A one-dimensional cluster ABC with contact forces

The real line holds one particle A of mass 2, one particle B of mass 4 and one particle C of mass 1. H = Σpᵢ²/2mᵢ + Σgᵢⱼδ(xᵢ − xⱼ) over three pairs (ħ = 1), where g(AB) = −1, g(AC) = 2 and g(BC) = −1. Is ABC stable, and where is the bottom E of its spectrum?

Decimal bounds, including those on the binding energy, are rounded outwards (lower ones down, upper ones up). Percentages come from the printed bounds.

A pair of reduced mass μ has the cusp exp(−κ|x|), with κ = −μg: κ(AB) = 1 × 4/3 = 4/3, κ(AC) = −2 × 2/3 = −4/3 and κ(BC) = 1 × 4/5 = 4/5. So AB is bound at −½ × 4/3 × 1 = −2/3 and BC is bound at −½ × 4/5 × 1 = −2/5.

Hall–Post: the internal kinetic energy is the sum of the pairs' relative ones with weights (mᵢ + mⱼ)/7, and each weight divides that pair's energy. Dropping the AC repulsion leaves E ≥ −(2/3)/(6/7) − (2/5)/(5/7) = −301/225 ≥ −1.3378.

Barta: E is at least the least Hψ/ψ of any positive ψ. The product ψ of the three cusps cancels every δ, and decays in each gap at the rate a = Σκ of the pairs spanning it. With vᵢ = −∂ᵢ ln ψ/mᵢ, the three orderings up to reflection have
ordering | a | v | Hψ/ψ = −Σ½mv²
ABC | 0, −8/15 | 0, 2/15, −8/15 | −8/225 − 32/225 = −8/45
ACB | 0, 32/15 | 0, −32/15, 8/15 | −512/225 − 128/225 = −128/45
BAC | 32/15, −8/15 | −8/15, 4/3, −8/15 | −128/225 − 16/9 − 32/225 = −112/45
The least value, in ACB, proves E ≥ −128/45 ≥ −2.8445. The rate between C and AB is −8/15, so ψ is not normalizable and is no trial state.

The v need not be a gradient. Squaring ∂ᵢ + mᵢvᵢ proves E ≥ −max Σ½mv² whenever the separation speeds of two neighbours, before and after their exchange, add up to at least −2g: 2 for AB, −4 for AC and 2 for BC. The optimum rounds to this, with v reversed and negated in mirror images.
ordering | v | Σ½mv²
ABC | −0.71, 0.17, 0.73 | 0.82835
ACB | 0, −1.15, 0.29 | 0.82945
BAC | −0.37, 0.75, 0.01 | 0.83635
In ABC, for instance, AB has 0.88 + 1.12 = 2 with BAC and BC has 0.56 + 1.44 = 2 with ACB. Hence E ≥ −0.83635.

For an upper bound, let the rate in a gap depend freely on the two groups that it separates: a = 1.3 for A–BC, 1.4 for B–AC and 0.01 for C–AB.
ordering | probability | v | Σ½mv² | contacts Σga
ABC | 0.5166 | −0.65, 0.3225, 0.01 | 0.6306 | −1.3 − 0.01 = −1.31
ACB | 0.0037 | −0.65, −0.1, 0.35 | 0.6725 | 2.6 − 1.4 = 1.2
BAC | 0.4797 | −0.35, 0.695, 0.01 | 0.7281 | −1.4 + 0.02 = −1.38
The unrounded entries give E ≤ −0.6568, and sums of 3, 8 and 24 such functions give −0.6664, −0.6666 and −0.6666 (0.46 s).

Against E ≤ −2/3, the energy of separated fragments, relative gaps are 101% for Hall–Post, 327% for Barta and 25% for the unrounded v, whose bound is −0.8316 (10 ms). Dropping the AC repulsion lowers that to −1.084.

Thresholds are −2/3 for C + AB, −2/5 for A + BC and 0 for B + AC. The upper bound is not below the value for C + AB, so stability is left open, but the binding energy cannot exceed 0.1650.